The mean square radius and mean inverse radius of a valence electron in Hellmann's pseudopotential, for l = 1

One particle moves in the 3D continuum with H = −½∇² + V, where V = −1/r + exp(−r/2)/(2r). Its lowest state with angular momentum l = 1 is ψ, with energy E₀. Enclose the mean square radius ⟨r²⟩ and the mean inverse radius ⟨1/r⟩, using trial functions that are r exp(−κr) times a polynomial of n terms. Bounds are rounded outwards. Widths are taken from the printed bounds; other table entries, intermediate steps and diagnostics use unrounded values.

The bound τ is rounded up, except where it multiplies another number. The table's energies E are rounded up too.

The core term is positive, so V ≥ −1/r, and the second l = 1 level is at least that Coulomb problem's, β = −1/18.

Take the radial trial function φ = (1 + r/5)g, with g = r exp(−r/2). Averages over the density g²r² are [rᵏ exp(−μr)] = (1/24)(k + 4)!/(1 + μ)^(k + 5). Hφ = hg, with h = −2/(5r) − 1/40 − r/40 + (1/(2r) + 1/10) exp(−r/2). The squared norm is 1 + 2 + 6/5 = 21/5, while [(1 + r/5)h] = −1/10 − 21/200 − 3/20 − 3/20 + 2/81 + 32/1215 + 32/3645 = −64909/145800 ≈ −0.445192 and [h²] = 110179/2332800 ≈ 0.0472304. So E ≈ −0.10600, which before rounding leaves the variance σ² ≈ 9.7271×10⁻⁶. By Temple and Eckart, φ's angle to ψ has tan θ ≤ τ = σ/(β − E) = 0.0031188/0.050443 ≈ 0.06183.

A small angle alone does not bound an unbounded A. But expanding ⟨ψ|A|φ⟩ about either state shows that their means differ by at most τ(Δ + Δ_ψ), where Δ and Δ_ψ are the standard deviations of A in φ and ψ. For A = r², φ has ⟨A⟩ = 302/7 ≈ 43.14 and ⟨A²⟩ = 3280, so Δ = 37.67. The gap limits ψ's spread: Aψ's excited part has the energy ½⟨A′²⟩, so Δ_ψ² ≤ ⟨A′²⟩/(2(β − E)) = 39.65⟨r²⟩. The unknown X = ⟨r²⟩ then obeys X ≤ 45.47 + 0.3893√X, so X ≤ 48.18. From below, A ≥ 0 is enough (Weinhold): ⟨A⟩ ≥ ⟨ψ|A|φ⟩²/43.14 ≥ (43.14 − 0.06183×37.67)²/(43.14(1 + τ²)) ≈ 38.46.

For A = 1/r, φ has ⟨A⟩ = 17/84 ≈ 0.2024 and ⟨A²⟩ = 67/1260, so Δ = 0.1105. For l = 1, the kinetic energy T obeys T/2 − 1/r ≥ −1/4, so T ≤ 2(H + 1/4), and Hardy's 1/r² ≤ 8T/9 gives Δ_ψ² ≤ 0.2560 − ⟨A⟩² ≤ 0.4697², with the lower bound found next. So ⟨A⟩ ≤ 0.2024 + 0.06183×(0.1105 + 0.4697) ≈ 0.2383. From below, A ≥ 0 is enough (Weinhold): ⟨A⟩ ≥ ⟨ψ|A|φ⟩²/0.2024 ≥ (0.2024 − 0.06183×0.1105)²/(0.2024(1 + τ²)) ≈ 0.1882.

Each row takes the round κ with the least τ, in a range set by a numerical estimate of ⟨r⟩, with round coefficients up to n = 2 and Ritz vectors beyond, all evaluated in exact rationals. The times leave out the search:
n | κ | ms | E | σ | τ | ⟨r²⟩ in φ | in ψ | ⟨1/r⟩ in φ | in ψ
1 | 3/8 | 0.4 | −0.105037 | 0.0107 | 0.217 | 53.33 | [32.4, 76.2] | 0.1875 | [0.137, 0.317]
2 | 1/2 | 0.7 | −0.105998 | 0.00312 | 0.0619 | 43.14 | [38.4, 48.2] | 0.2024 | [0.188, 0.239]
3 | 1/2 | 2 | −0.106007 | 0.00181 | 0.0359 | 42.30 | [39.6, 45.2] | 0.2036 | [0.195, 0.225]
4 | 1/2 | 2 | −0.106012 | 0.000204 | 0.00405 | 42.49 | [42.19, 42.82] | 0.2037 | [0.2027, 0.2060]
6 | 3/5 | 5 | −0.106012 | 0.000138 | 0.00273 | 42.49 | [42.28, 42.70] | 0.2037 | [0.2030, 0.2053]
8 | 3/5 | 9 | −0.106012 | 1.07×10⁻⁵ | 0.000213 | 42.487 | [42.470, 42.504] | 0.20366 | [0.20361, 0.20379]
12 | 2/3 | 14 | −0.106012 | 1.13×10⁻⁷ | 2.24×10⁻⁶ | 42.48659 | [42.48641, 42.48677] | 0.2036624 | [0.2036619, 0.2036637]

The last intervals are 0.00085% and 0.00088% of their middles wide. Finite differences (uncertified) give ⟨r²⟩ = 42.49 and ⟨1/r⟩ = 0.2037, and the rest of the spectrum from −0.0503, so β keeps 91% of the gap. The worked φ's true tan θ is 0.010, against 0.062. For ⟨r²⟩, the true Δ_ψ is 37.3, against the last row's bound of 41.1.